The one-dimensional soft-Coulomb model of [He–H–H–H]⁺

Four electrons on a continuous line repel by w(r) = 1/√(r² + 1), in atomic units. Fixed nuclei of charges 2, 1, 1 and 1 at x = −3, −1, 1 and 3 attract each with v(x) = −2/√((x + 3)² + 1) − 1/√((x + 1)² + 1) − 1/√((x − 1)² + 1) − 1/√((x − 3)² + 1). E is the lowest singlet, and E′ the lowest triplet. Nuclear repulsion is not included.

Bounds, including those on v, orbital energies and Onsager's cost, are rounded outwards (lower ones down, upper ones up). Gaps and the percentage recovered come from the printed numbers.

Cutting the line at ±12 with Neumann conditions can only lower E, and v ≥ −0.455 outside. With one, two, three or four electrons out there, their repulsion dropped and the rest bounded as below, the energy is at least −5.843 − 0.455 = −6.298, −4.434 − 2 × 0.455 = −5.344, −2.510 − 3 × 0.455 = −3.875 or −4 × 0.455 = −1.820. So a lower bound for |x| < 12 holds on the whole line, up to −6.298.

At the nuclei, v(−3) = −2 − 1/√5 − 1/√17 − 1/√37 = −2.854, v(−1) = −2/√5 − 1 − 1/√5 − 1/√17 = −2.584, v(1) = −2/√17 − 1/√5 − 1 − 1/√5 = −2.379 and v(3) = −2/√37 − 1/√17 − 1/√5 − 1 = −2.019. Inside the cuts, orbitals 1 to 5 have energies of at least −2.510, −2.167, −1.839, −1.486, −1.161. Dropping w gives E ≥ −2 × 2.510 − 2 × 2.167 = −9.354.

Onsager: w is positive definite, so the four electrons with countercharges 1.3, 0.8, 0.9 and 0.7 at −3, −1, 1 and 3 have energy ≥ 0, self-terms included. In place of their repulsion, v becomes −0.7/√((x + 3)² + 1) − 0.2/√((x + 1)² + 1) − 0.1/√((x − 1)² + 1) − 0.3/√((x − 3)² + 1), at a cost of ½(4 + 1.3² + 0.8² + 0.9² + 0.7²)w(0) + 2.39w(2) + 1.73w(4) + 0.91w(6) ≤ 5.454. The new levels inside the cuts give E ≥ −2 × 0.633 − 2 × 0.417 − 5.454 = −7.554, recovering 70% of w's effect (about 2.58).

A preliminary trial state gives E ≤ −6.76. Bazley's inequality w ≥ P[P(w + c)⁻¹P]⁻¹P − c holds for any projection P and shift c > 0. If P keeps the orbital products with energy under the cutoff −6.76 + 6c, all others stay at or above −6.76, and a finite matrix gives the bound. Projected singly, the pairs in the orbitals (1,1,2,2), even or odd under exchange, would trade means for harmonic means:
pair | number | ⟨w⟩ | 1/⟨1/(w + 0.02)⟩ − 0.02
(1,1) even | 1 | 0.678 | 0.586
(1,2) odd | 3 | 0.473 − 0.106 ≈ 0.367 | 0.320
(1,2) even | 1 | 0.473 + 0.106 ≈ 0.579 | 0.450
(2,2) even | 1 | 0.547 | 0.404
First order is about −9.354 + 0.678 + 3 × 0.367 + 0.579 + 0.547 ≈ −6.449. The cutoff −6.64 keeps 113 singlets and gives −6.783. The best trial state's main configurations in the first eight orbitals have these uncertified weights.
orbitals | energy | in that matrix's lowest state | in the best trial state
(1,1,2,2) | −2 × 2.510 − 2 × 2.167 = −9.354 | 0.5534 | 0.5481
(1,1,2,3) | −2 × 2.510 − 2.167 − 1.839 = −9.026 | 0.2185 | 0.2190
(1,1,2,4) | −2 × 2.510 − 2.167 − 1.486 = −8.673 | 0.1243 | 0.1256
(1,2,2,3) | −2.510 − 2 × 2.167 − 1.839 = −8.683 | 0.0606 | 0.0585
(1,2,3,3) | −2.510 − 2.167 − 2 × 1.839 = −8.355 | 0.0068 | 0.0073
(1,2,2,5) | −2.510 − 2 × 2.167 − 1.161 = −8.005 | 0.0055 | 0.0060
(1,2,3,4) | −2.510 − 2.167 − 1.839 − 1.486 = −8.002 | 0.0048 | 0.0049
all others | – | 0.0261 | 0.0306

Rayleigh–Ritz with walls at ±12 gives upper bounds, and gaps are relative to w's effect, 2.58.
c | cutoff | Neumann states | lower | upper | gap | time
0.02 | −6.64 | 113 | −6.783 | −6.767 | 0.62% | 0.10 s
0.15 | −5.86 | 277 | −6.7752 | −6.7687 | 0.25% | 0.17 s
0.3 | −4.96 | 687 | −6.7723 | −6.7694 | 0.11% | 0.41 s
With fewer states, Neumann cuts at ±5 give −6.843 inside but only −7.305 outside, and walls there give −6.696. Neumann cuts at ±7 give −6.774 inside and −6.716 outside, and walls there give −6.768. Altogether −6.7723 ≤ E ≤ −6.7694.

The same method encloses the other state.
state | bound without w (inside the cuts) | main orbitals and weight | lower | upper | minus E
lowest triplet | −9.026 | (1,1,2,3), 64% | −6.6119 | −6.6086 | [0.1575, 0.1637]

Moving the four nuclei gives:
spacings | nuclear repulsion | that plus E | E′ − E
1, 1, 1 | 4w(1) + 3w(2) + 2w(3) = 4.8025 | [−3.5050, −3.5003] | [0.3537, 0.3635]
1.5, 1.5, 1.5 | 4w(1.5) + 3w(3) + 2w(4.5) = 3.6013 | [−3.8582, −3.8545] | [0.2559, 0.2660]
2, 2, 2 | 4w(2) + 3w(4) + 2w(6) = 2.84526 | [−3.9271, −3.9241] | [0.1575, 0.1637]
2.5, 2.5, 2.5 | 4w(2.5) + 3w(5) + 2w(7.5) = 2.3382 | [−3.8993, −3.8948] | [0.0823, 0.0934]
3.5, 3.5, 3.5 | 4w(3.5) + 3w(7) + 2w(10.5) = 1.7128 | [−3.7848, −3.7783] | [0.0136, 0.0299]
So along this path the total has a local minimum between (1.5, 1.5, 1.5) and (2.5, 2.5, 2.5).